Relaxation rate of the Fredrickson–Andersen chain with additive rates

In equilibrium the sites of an infinite chain independently hold 0 or 1, with probabilities 1/9 and 8/9. Site i is redrawn at a rate equal to the number of the sets {i − 1} and {i + 1} that hold only 1's. Bound the generator's gap Δ.

All bounds are rounded outwards (lower ones down, upper ones up). The percentage width comes from the printed bounds.

Minus the generator is H = Σhᵢ, where hᵢ = g(1 − average over site i), and the rate g depends on the context, which is written with a dot for that site. A site with 1 on its right is always mobile, so that string can spread to free any site, and only constants are invariant.

On 2 free sites (in parentheses) between fixed ones, the nonzero blocks of H are
0(00,01,10,11)1 (and 1 more with this spectrum): [[8,−8,0,0], [−1,9,0,−8], [0,0,16,−16], [0,−1,−2,3]]/9, characteristic polynomial x(81x³ − 324x² + 395x − 144), eigenvalues 0, 0.676, 1.30, 2.03
0(01,10,11)0: [[8,0,−8], [0,8,−8], [−1,−1,2]]/9, eigenvalues 0, 8/9, 10/9
1(00,01,10,11)1: [[16,−8,−8,0], [−1,17,0,−16], [−1,0,17,−16], [0,−2,−2,4]]/9, characteristic polynomial x(9x − 17)(9x² − 37x + 36), eigenvalues 0, (37 − √73)/18, 17/9, (37 + √73)/18

On 3 free sites, the nonzero blocks of H are
0(000,001,010,011,100,101,110,111)1 (and 1 more with this spectrum): [[8,−8,0,0,0,0,0,0], [−1,9,0,−8,0,0,0,0], [0,0,24,−16,0,0,−8,0], [0,−1,−2,11,0,0,0,−8], [0,0,0,0,16,−8,−8,0], [0,0,0,0,−1,17,0,−16], [0,0,−1,0,−1,0,18,−16], [0,0,0,−1,0,−2,−2,5]]/9, eigenvalues 0, 0.556, 0.986, 1.41, 1.60, …
0(001,010,011,100,101,110,111)0: [[8,0,−8,0,0,0,0], [0,16,−8,0,0,−8,0], [−1,−1,10,0,0,0,−8], [0,0,0,8,0,−8,0], [0,0,0,0,16,0,−16], [0,−1,0,−1,0,10,−8], [0,0,−1,0,−2,−1,4]]/9, characteristic polynomial x(3x − 2)(3x − 4)(81x² − 216x + 112)(81x² − 270x + 208), eigenvalues 0, 2/3, (12 − 4√2)/9, (15 − √17)/9, 4/3, …
1(000,001,010,011,100,101,110,111)1: [[16,−8,0,0,−8,0,0,0], [−1,17,0,−8,0,−8,0,0], [0,0,32,−16,0,0,−16,0], [0,−1,−2,19,0,0,0,−16], [−1,0,0,0,17,−8,−8,0], [0,−1,0,0,−1,18,0,−16], [0,0,−2,0,−1,0,19,−16], [0,0,0,−2,0,−2,−2,6]]/9, eigenvalues 0, 1.31, 5/3, 1.85, 2.06, …

A short certificate, checked exactly, is M = {h₁,h₂} + ΣᵢΣ_P aᵢ(P) g(P) Pᵢ ≥ 0, where h = Σg(P) P, with one projector P for each context:
context | g | a₁, a₂ | g − Σa
0·1 | 1 | 0.35, 0.31 | 0.34
1·0 | 1 | 0.3, 0.36 | 0.34
1·1 | 2 | 0.85, 0.81 | 0.34
The anticommutators have total weight 1 at distance 1, as in H², and farther terms commute and have products ≥ 0. So the translates of M add up to at most H² − 0.34H, and Δ ≥ 0.34.

Upper bounds. A test function Σₓe^(ikx)uₓ gives Δ ≤ f/S, its Dirichlet form over its variance, per site. Below, [w] is 1 where the string w occurs and 0 elsewhere. For u = [000000] at k = 0, f sums probability × rate × |change|² over one direction of each move that contributes: 00000(1→0)1 0.00001338 × 1/9 × 1; 1(1→0)00000 0.00001338 × 1/9 × 1. S is the Fourier sum of the covariances at all distances, and both come from unrounded values. The best few distinct bounds from each length of string, with k the best multiple of π/2 or π/3 for each u:
u | mean | covariance at distance 0, 1, … | k | S | f | Δ ≤
[0] | 1/9 | 8/81 | 0 | 8/81 | 128/729 | 16/9
[00] | 1/81 | 80/6561, 8/6561 | 0 | 32/2187 | 128/6561 | 4/3
[01] | 8/81 | 584/6561, −64/6561 | π | 712/6561 | 1280/6561 | 160/89
[000] | 1/729 | 0.00137, 80/531441, 8/531441 | 0 | 904/531441 | 128/59049 | 144/113
[001] | 8/729 | 0.0109, −64/531441, −64/531441 | 0 | 0.01037 | 0.01734 | 1.68
[0000] | 1/6561 | 0.000152, 0.0000169, 1.86×10⁻⁶, 1.86×10⁻⁷ | 0 | 8192/43046721 | 128/531441 | 81/64
[00000] | 1/59049 | 0.0000169, 1.88×10⁻⁶, 2.09×10⁻⁷, 2.29×10⁻⁸, … | 0 | 0.0000212 | 0.0000268 | 1.27
[000000] | 1/531441 | 1.88×10⁻⁶, 2.09×10⁻⁷, 2.32×10⁻⁸, 2.58×10⁻⁹, … | 0 | 2.35×10⁻⁶ | 2.97×10⁻⁶ | 1.27
Optimizing u on 2, 3, 7, 9 sites (2, 4, 64, 256 parameters, 0.4 s) gives Δ ≤ 1.26, 1.06, 0.863, 0.837 at k = 0.

Lower bounds. Let εₘ be the least nonzero level of m consecutive terms with the worst fixed boundary. Terms more than 1 apart commute, so their products are ≥ 0, and ‖h‖ ≤ 2. Squaring the block and adding its translates, as Knabe did, then gives Δ ≥ (mεₘ − 2)/(m − 1). Gosset and Mozgunov's weights j(m + 1 − j) on the terms give (75/77)(ε₈ − 2/15) at m = 8. More flexibly, a semidefinite program makes Σᵢⱼhᵢhⱼ/(m − |i − j|) − γΣhᵢ/m + Y⊗1 − 1⊗Y ≥ 0 on the block, where Y acts on the excited states of m − 1 terms, within each class of strings that they connect. Over all translates Y cancels and only distant products are missing, so H² ≥ γH and Δ ≥ γ.
m | largest matrix | εₘ ≥ | that boundary | Knabe | Gosset–Mozgunov | unknowns in Y | γ | seconds
2 | 4 | 0.6762 | 0…1 | none | none | 3 | 0.341 | 0.02
3 | 8 | 0.5561 | 0…1 | none | none | 21 | 0.389 | 0.02
4 | 16 | 0.4991 | 0…1 | none | 0.117 | 105 | 0.392 | 0.04
5 | 32 | 0.4677 | 0…1 | 0.0846 | 0.199 | 465 | 0.392 | 0.1
6 | 64 | 0.4484 | 0…1 | 0.138 | 0.242 | 1953 | 0.392 | 2
7 | 128 | 0.4357 | 0…1 | 0.174 | 0.269 | 8001 | 0.392 | 85
8 | 256 | 0.4270 | 0…1 | 0.202 | 0.286 | – | not run | 0.1

What mattered at m = 6. Each version of that inequality is limited by a worst block state (uncertified), whose products at distance 0, 1, … add up to about the best γ, in units of its energy. With Y = 0 it has 5, 18, 27, 27, 18, 5% of its energy on successive terms (averaged over degenerate states), whereas Y forces equal shares.
version | % of its energy in the leading contexts | products by distance | γ
Y = 0 | 0·1: 50, 1·0: 50, the rest: <1 | 1.004, −0.673, 0.008, 0.0001, ≈0, ≈0 | 0.339
no products beyond distance 1 | 0·1: 49, 1·0: 49, 1·1: 2 | 1.014, −0.635 | 0.378
full | 0·1: 50, 1·0: 50, the rest: <1 | 1.004, −0.618, 0.007, 0.0001, ≈0, ≈0 | 0.392

So 0.392 ≤ Δ ≤ 0.837, a width of 53% of the upper bound.